Is there a complete gap above band 6 of a square lattice with plane group p4gm?

An atom in the infinite continuum has H = −∇² + V with

V = −4 cos x cos y − (cos 2x + cos 2y) − (sin 2x sin y − sin x sin 2y) − 1.5 cos 2x cos 2y.

Lengths are in units of a/2π and energies of (2πħ/a)²/2m, for a square of side a. Reciprocal vectors G = (h, j) have integer entries, and |G|² = h² + j². Bound Δ = min E₇(k) − max E₆(k), over the whole Brillouin zone of the primitive cell.

Bounds are rounded outwards (lower ones down, upper ones up), and squared distances are rounded up. Percentages and bounds on Δ come from the printed numbers, unless marked “before rounding” or “by slope”.

Term by term V ≥ −(4×1 + 1×2 + 1×2 + 1.5×1) = −9.5, and subdividing the cell proves V ≥ v = −7.51. Treated as separate oscillators (uncertified), the wells give Δ ≈ 0.94.

well at (in units of π) | per primitive cell | V | curvatures κ | quanta √(2κ) | lowest level
(0, 0) | 2 | −7.50 | 14.0, 14.0 | 5.29, 5.29 | −2.21
(0.40, 0.60) | 4 | −0.10 | 0.440, 5.82 | 0.938, 3.41 | 2.07
(0, 1) | 2 | 0.50 | 2.00, 10.0 | 2.00, 4.47 | 3.74

Symmetry and time reversal leave 1/8 of the zone, a triangle with corners Γ = (0, 0), X = (1/2, 0) and M = (1/2, 1/2), where |k|² ≤ 1/2. Plane waves up to a cutoff give upper bounds. On the rest H(k) ≥ d(G) = (|G| − |k|max)² − 7.51. If every d exceeds 2.4, subtracting Σ V|G⟩⟨G|V/(d − 2.4) over them (Schur) gives a lower matrix, whose levels below 2.4 are lower bounds at every k. Where a coarse search puts the edges, the two matrices give:

G² up to | waves | least d | E₆ at M | E₇ at Γ
2 | 9 | (√4 − 0.707)² − 7.51 ≈ −5.8 | ≤ 2.867, no lower bound | ≤ 2.501, no lower bound
5 | 21 | (√8 − 0.707)² − 7.51 ≈ −3.0 | ≤ 1.685, no lower bound | ≤ 1.863, no lower bound
13 | 45 | (√16 − 0.707)² − 7.51 ≈ 3.3 | [0.335, 1.056] | [0.997, 1.665]
29 | 97 | (√32 − 0.707)² − 7.51 ≈ 17.0 | [0.9355, 0.9383] | [1.6204, 1.6219]
53 | 177 | (√58 − 0.707)² − 7.51 ≈ 40.2 | [0.936001, 0.936015] | [1.621095, 1.621098]

With 177 waves, the symmetry points and corners show that Δ ≤ 1.622 − 0.936 = 0.686:

k | levels for V = 0 | lower bands, roughly | E₆ | E₇
Γ | 0, 1 (×4), 2 (×4) | −2.92, −2.90, 0.54, 0.54, 0.91 | [0.907, 0.908] | [1.621, 1.622]
X | 1/4 (×2), 5/4 (×4), 9/4 (×2) | −2.91, −2.91, 0.65, 0.65, 0.69 | [0.686, 0.687] | [2.266, 2.267]
M | 1/2 (×4), 5/2 (×8) | −2.91, −2.91, 0.47, 0.47, 0.94 | [0.936, 0.937] | [1.995, 1.996]

In between, use that H(k) − |k|² is affine in k. Cut the domain into six cells and freeze the six lowest states of each centre. Their top Ritz value is at least E₆ and convex in k, so the corners prove E₆ ≤ 1.043:

corners | top Ritz value there
Γ, (1/4, 0), (1/4, 1/4) | 1.033, 0.880, 0.972
(1/4, 0), (3/8, 1/8), (1/4, 1/4) | 0.864, 0.845, 0.991
(1/4, 0), X, (3/8, 1/8) | 0.850, 0.706, 0.843
(1/4, 1/4), X, (1/2, 1/4) | 1.043, 0.758, 0.871
(1/4, 1/4), (1/2, 1/4), (3/8, 3/8) | 0.954, 0.906, 0.954
(3/8, 3/8), (1/2, 1/4), M | 0.953, 0.908, 1.002

For E₇, cut the domain afresh, and in each cell add to the lower matrix a large multiple of the projector on the centre's six lowest states. That has rank six, so the least eigenvalue μ is still at most E₇. For any point c, μ − |k − c|² is concave in k, so its least value at the corners bounds the whole cell. With rounded entries this gives E₇ ≥ 1.607:

corners | μ there | c | squared distance to c | least difference
Γ, (1/8, 0), (1/16, 1/16) | 1.607, 1.670, 1.645 | Γ | 0, 0.016, 0.008 | 1.607
(1/16, 1/16), (1/8, 0), (1/8, 1/8) | 1.646, 1.670, 1.710 | (1/16, 1/16) | 0, 0.008, 0.008 | 1.646
(1/8, 0), (1/4, 0), (1/8, 1/8) | 1.675, 1.823, 1.687 | (0.12, 0.01) | 0.001, 0.017, 0.014 | 1.673
(1/8, 1/8), (1/4, 0), (1/4, 1/4) | 1.703, 1.801, 1.829 | (1/8, 1/8) | 0, 0.032, 0.032 | 1.703
(1/4, 0), X, (1/4, 1/4) | 1.828, 2.243, 1.740 | (1/4, 1/4) | 0.063, 0.125, 0 | 1.740
(1/4, 1/4), X, M | 1.797, 2.162, 1.824 | (0.35, 0.35) | 0.020, 0.145, 0.045 | 1.777

Conversely, E₆ ≥ 0.936001 at M and E₇ ≤ 1.621098 at Γ, so Δ ≤ 0.685097. The slack is the distance to that, as a share of its size. Now bisect the worst cell repeatedly, each half keeping its parent's bound if that is better. Here the corner values and distances aren't rounded. For comparison, the last column uses only that √(E + 7.51) has slope at most 1 in k, with at least as many cells.

cells | max E₆ ≤ | min E₇ ≥ | Δ ≥ | slack | time | Δ ≥, by slope
1 + 1 | 1.238 | 1.417 | 0.179 | 74% | 20 ms | −3.403
6 + 6 | 1.043 | 1.607 | 0.564 | 18% | 0.1 s | −1.089
24 + 24 | 0.949 | 1.621 | 0.672 | 1.9% | 0.8 s | −0.095
100 + 24 | 0.936015 | 1.621094 | 0.685079 | 0.0026% | 1.4 s | 0.404

So 0.685079 ≤ Δ ≤ 0.685097, and the gap is complete. Before rounding, the cutoff's uncertainty in the two levels behind the upper bound makes up nearly all of this interval. Discarding the cells whose bounds rule them out puts the maximum within 0.07 of M and the minimum within 0.0014 of Γ, up to symmetry, so the gap is indirect. The oscillator estimate is about 1.4 times the gap.

The same proof at other depths gives:

V scaled by | max E₆ | min E₇ | Δ
0.25 | [2.213, 2.215] | [1.749, 1.751] | [−0.466, −0.462]
0.5 | [1.950, 1.951] | [1.807, 1.811] | [−0.144, −0.139]
0.75 | [1.498, 1.499] | [1.574, 1.575] | [0.075, 0.077]
1 | [0.936001, 0.936015] | [1.621094, 1.621098] | [0.685079, 0.685097]

The gap opens between 0.5 and 0.75 times this depth.